Magnetization steps of spins 1 on a tetrahedron with a dangling site on each vertex

All 8 sites have spin s = 1. H = Σ J Sᵢ·Sⱼ over 10 bonds:
J = 1 on 1–2, 1–3, 1–4, 1–5, 2–3, 2–4, 2–6, 3–4, 3–7, 4–8
Bound the lowest energy E(S) of each total spin. With M the total Sᶻ, which M are provably the ground state's in H − hM?

Bounds on E(S) are rounded outwards (lower ones down, upper ones up), and the largest ε is rounded up. Gaps, steps and percentages come from the printed numbers.

The polarized state has E(8) = 10×1 = 10. A magnon Σ uᵢS⁻ᵢ lowers this by ε if εuᵢ = Σⱼ J sⱼ(uᵢ − uⱼ). Here Σⱼ J sⱼ is 4 on {1,2,3,4} and 1 on {5,6,7,8}, which leads to ε(ε − 2)(ε² − 6ε + 4)³ = 0. The largest ε is the top root of ε² − 6ε + 4, just under 5.2361 (3-fold). With each spin split into 2s spins 1/2, magnons are bosons whose hard cores and SᶻSᶻ repulsion (J > 0) only raise the energy, so E(8 − k) ≥ 10 − 5.2361k, and ε is the saturation field.

For S = 6, split H − 4M into solvable pieces, whose minima add up to a lower bound. S(A) sums the spins on the sites A, and a ⊗ b → c gives the sizes of two spins and of their sum. M′ is a piece's own M:
  S₁·S₅ − 2M′ is least at 1 ⊗ 1 → 1: −1 − 2×1 = −3; likewise S₂·S₆, S₃·S₇ and S₄·S₈
  0.5 S(1,2,3,4)² − 2M′ is least at spin 1: 0.5×2 − 2×1 = −1
The pieces' fields total 2×2 = 4 on 1, 2, 3, 4; 2 on 5, 6, 7, 8. The field missing on single spins costs at most 4×2×1 = 8. Subtract the squares' s(s+1) terms, 4. The sum is −4×3 − 1 − 8 − 4 = −25, so at M = S, E(S) ≥ −25 + 4S.

A moment bound minimizes ⟨H⟩ requiring only ⟨O†O⟩ ≥ 0 for spin polynomials O of a given degree (at degree 3, scalars and vectors on connected sites), and that S² acts as S(S+1) in the moments used. From degree 2 it also uses two facts about a sector's lowest state: ⟨[H, Sᵢ·Sⱼ×Sₖ]⟩ = 0, and ⟨[O, [H, O]]⟩ ≥ 0 for O = Σ c Sᵢ·Sⱼ. At S = 6 the sizes are 4 (<0.1 s), 36 (<0.1 s) and 83 (<0.1 s) moments. Certified bounds on E(S), with the pieces retuned for each S:
S | multiplets | magnons ≥ | pieces ≥ | degree 1 ≥ | degree 2 ≥ | degree 3 ≥ | trial ≤
7 | 7 | 4.763 | 4.000 | −1.313 | 4.668 | 4.760 | 4.764
6 | 28 | −0.473 | −1.000 | −4.665 | 0.280 | 0.383 | 0.401
5 | 76 | −5.709 | −5.000 | −7.207 | −3.197 | −3.085 | −2.947
4 | 154 | −10.945 | −8.000 | −9.054 | −5.815 | −5.659 | −5.541
3 | 238 | −16.181 | −9.000 | −10.347 | −7.644 | −7.456 | −7.165
2 | 280 | −21.417 | −10.000 | −11.214 | −8.816 | −8.633 | −8.428
1 | 232 | −26.653 | −11.000 | −11.747 | −9.530 | −9.373 | −9.060
0 | 91 | −31.889 | −12.000 | −12.001 | −9.868 | −9.772 | −9.761

Relative to the spectrum's width, about 10 + 9.761 = 19.761, the worst gaps to the trial energies are 112% for magnons (at S = 0), 12% for pieces (at S = 4), 31% for degree 1 (at S = 7), 2.4% for degree 2 (at S = 3) and 1.6% for degree 3 (at S = 1).

M = S is lowest wherever its trial energy − hS is below the lower bound − hS′ of every other spin S′. That proves these steps below saturation:
  M = 0 between h = 0 and −9.373 + 9.761 = 0.388
  M = 2 between h = −8.428 + 9.373 = 0.945 and −7.456 + 8.428 = 0.972
  M = 3 between h = −7.165 + 8.633 = 1.468 and −5.659 + 7.165 = 1.506
  M = 4 between h = −5.541 + 7.456 = 1.915 and −3.085 + 5.541 = 2.456
  M = 5 between h = −2.947 + 5.659 = 2.712 and 0.383 + 2.947 = 3.33
  M = 6 between h = 0.401 + 3.085 = 3.486 and 4.763 − 0.401 = 4.362
  M = 7 between h = 4.764 − 0.383 = 4.381 and 10 − 4.764 = 5.236
The widest of these, at 3/4 of the full M, spans 17% of the saturation field. The table leaves M = 1 undecided.